Adsorption–desorption dynamics of a lattice gas with excluded distances

Each site of an infinite chain is empty (0) or holds a particle (1). There may be no pair of particles at distance 3. A configuration's weight has a factor 1/2 for each pair of particles at distance 1. A particle leaves at rate 1, and an empty site fills at the rate new weight/old weight. Bound the generator's gap Δ in equilibrium.

All bounds are rounded outwards (lower ones down, upper ones up). The percentage width comes from the printed bounds, as does the percentage after “at least”, which is rounded down.

Minus the generator is H = Σhᵢ, where hᵢ flips site i (the dot), and is a projector times the sum g of its two rates:
context | 0 → 1 | 1 → 0 | g
000·000 000·010 010·000 010·010 | 1 | 1 | 2
000·100 000·110 001·000 011·000 | 1/2 | 1 | 3/2
001·100 | 1/4 | 1 | 5/4
Elsewhere its value is forced.
The moves connect all fillings of 4 or more sites, so only constants are invariant.

Path coupling gives Δ ≥ κ if a one-site difference between two copies always heals faster, by κ, than it spreads. It spreads to a neighbour at the difference of that neighbour's two flip rates. The worst contexts, one for each net rate:
context | healing rate | spreading rates at offsets −3,−2,−1,1,2,3 | net
000000·000101 | 2 | 1, 0, 1/2, 0, 0, 0 | 1/2
000000·010000 | 2 | 1, 0, 0, 1/4, 0, 1/2 | 1/4
000000·000001 | 2 | 1, 0, 1/2, 1/2, 0, 0 | 0
000001·100000 | 5/4 | 1, 0, 0, 0, 0, 1 | −3/4
000000·000000 | 2 | 1, 0, 1/2, 1/2, 0, 1 | −1
So it fails.

On 2 free sites (in parentheses) between fixed ones, the nonzero blocks of H are
000(00,01,10,11)000: [[4,−2,−2,0], [−2,3,0,−1], [−2,0,3,−1], [0,−2,−2,4]]/2, eigenvalues 0, 3/2, 2, 7/2
000(00,10)001 (and 11 more with this spectrum): [[1,−1], [−1,1]], eigenvalues 0, 2
000(00,01,10,11)100 (and 1 more with this spectrum): [[6,−2,−4,0], [−4,6,0,−2], [−4,0,5,−1], [0,−4,−4,8]]/4, characteristic polynomial x(16x³ − 100x² + 196x − 121), eigenvalues 0, 1.30, 1.91, 3.03
000(00,01)110 (and 5 more with this spectrum): [[1,−1], [−2,2]]/2, eigenvalues 0, 3/2

On 3 free sites, the slowest blocks of H are
000(000,001,010,011,100,101,110,111)000: [[12,−4,−4,0,−4,0,0,0], [−4,10,0,−2,0,−4,0,0], [−4,0,8,−2,0,0,−2,0], [0,−4,−4,10,0,0,0,−2], [−4,0,0,0,10,−4,−2,0], [0,−4,0,0,−4,9,0,−1], [0,0,−4,0,−4,0,10,−2], [0,0,0,−4,0,−4,−4,12]]/4, characteristic polynomial x(4x² − 20x + 23)(16x⁵ − 244x⁴ + 1420x³ − 3927x² + 5133x − 2525), eigenvalues 0, 1.33, (5 − √2)/2, 2.02, 3.13, …
000(000,010,100,110)001 (and 1 more with this spectrum): [[4,−2,−2,0], [−2,3,0,−1], [−2,0,3,−1], [0,−2,−2,4]]/2, eigenvalues 0, 3/2, 2, 7/2
000(000,001,010,011)100 (and 3 more with this spectrum): [[6,−2,−4,0], [−4,6,0,−2], [−4,0,5,−1], [0,−4,−4,8]]/4, characteristic polynomial x(16x³ − 100x² + 196x − 121), eigenvalues 0, 1.30, 1.91, 3.03
000(000,001)110 (and 11 more with this spectrum): [[1,−1], [−2,2]]/2, eigenvalues 0, 3/2

The transfer matrix on 000, 001, 010, 011, 100, 101, 110, 111 is [[2,2,0,0,0,0,0,0], [0,0,2,1,0,0,0,0], [0,0,0,0,2,2,0,0], [0,0,0,0,0,0,2,1], [2,0,0,0,0,0,0,0], [0,0,2,0,0,0,0,0], [0,0,0,0,2,0,0,0], [0,0,0,0,0,0,2,0]]/2. From 4x⁸ − 4x⁷ − 4x⁶ + 4x⁵ − 4x⁴ − 2x³ − x² + 2x + 1 = 0 its top eigenvalue is 1.559, with left vector (1, 0.6412, 0.6984, 0.2056, 0.5595, 0.4478, 0.1741, 0.06592) and right (1, 0.5595, 0.6984, 0.3482, 0.6412, 0.4478, 0.4112, 0.2637). Unrounded, these give P(0000) = 0.2499, P(0001) = 0.1398, P(0010) = 0.1119, P(0011) = 0.0279, P(0100) = 0.1119, P(0101) = 0.0781, P(0110) = 0.0211, P(0111) = 0.0068, P(1000) = 0.1398, P(1010) = 0.0781, P(1100) = 0.0279, P(1110) = 0.0068.

Upper bounds. A test function Σₓe^(ikx)uₓ gives Δ ≤ f/S, its Dirichlet form over its variance, per site. Below, [w] is 1 where the string w occurs and 0 elsewhere. For u = [0] at k = π, f sums probability × rate × |change|² over one direction of each move that contributes: (1→0) 0.2526 × 1 × 1. S is the Fourier sum of the covariances at all distances, and both come from unrounded values. The best few distinct bounds from each length of string, with k the best multiple of π/2 or π/3 for each u:
u | mean | covariance at distance 0, 1, … | k | S | f | Δ ≤
[0] | 0.747 | 0.189, −0.0291, 0.0211 | π | 0.6052 | 0.2526 | 0.418
[00] | 0.529 | 0.249, 0.109, −0.0305 | π/3 | 0.594 | 0.626 | 1.06
[01] | 0.218 | 0.170, −0.0475, 0.0306 | π | 0.6247 | 0.3084 | 0.494
[000] | 0.390 | 0.238, 0.0980, 0.00839 | π | 0.1706 | 0.1538 | 0.902
[010] | 0.190 | 0.154, −0.0361, 0.0420 | π | 0.5887 | 0.2594 | 0.441
[0010] | 0.112 | 0.0994, −0.0125, −0.0125, −0.0125 | π | 0.158 | 0.147 | 0.931
Optimizing u on 4, 5, 6, 7, 9 sites (4, 6, 9, 18, 50 parameters, 0.07 s) gives Δ ≤ 0.404, 0.396, 0.396, 0.383, 0.383 at k = π.

Lower bounds. Let εₘ be the least nonzero level of m consecutive terms with the worst fixed boundary. Terms more than 3 apart commute, so their products are ≥ 0, and ‖h‖ ≤ 2. Squaring the block and adding its translates, as Knabe did, then gives Δ ≥ (mεₘ − 3² × 2)/(m − 3), which no length below makes positive. More flexibly, a semidefinite program makes Σᵢⱼhᵢhⱼ/(m − |i − j|) − γΣhᵢ/m + Y⊗1 − 1⊗Y ≥ 0 on the block, where Y acts on the excited states of m − 1 terms, within each class of strings that they connect. Over all translates Y cancels and only distant products are missing, so H² ≥ γH and Δ ≥ γ.
m | largest matrix | εₘ ≥ | that boundary | unknowns in Y | γ | seconds
4 | 12 | 0.9188 | 000…000 | 109 | fails (≈ −0.095) | 0.06
5 | 18 | 0.7819 | 000…000 | 341 | fails (≈ −0.011) | 0.1
6 | 27 | 0.7066 | 000…000 | 974 | 0.0483 | 0.7
7 | 45 | 0.6571 | 000…000 | 2660 | 0.337 | 4
8 | 75 | 0.6145 | 000…000 | 7198 | 0.358 | 72
9 | 125 | 0.5865 | 000…000 | – | not run | 0.1

What mattered at m = 6. Each version of that inequality is limited by a worst block state (uncertified), whose products at distance 0, 1, … add up to about the best γ, in units of its energy.
version | % of its energy in the leading contexts | products by distance | γ
Y = 0 | 000·000: 40, 000·100: 13, 001·000: 13, 000·010: 11, the rest: 23 | 1.817, −0.453, 0.057, −1.544, 0.031, ≈0 | none
no products beyond distance 3 | 000·000: 33, 000·100: 13, 001·000: 13, 000·010: 13, the rest: 28 | 1.805, −0.338, 0.029, −1.509 | none
full | 000·000: 36, 000·010: 14, 010·000: 14, 000·100: 12, the rest: 24 | 1.8395, −0.3105, 0.0254, −1.5188, 0.0114, 0.0014 | 0.0483

So 0.358 ≤ Δ ≤ 0.383, a width of 6.5% of the upper bound. The level ε₉ exceeds Δ by at least 53%.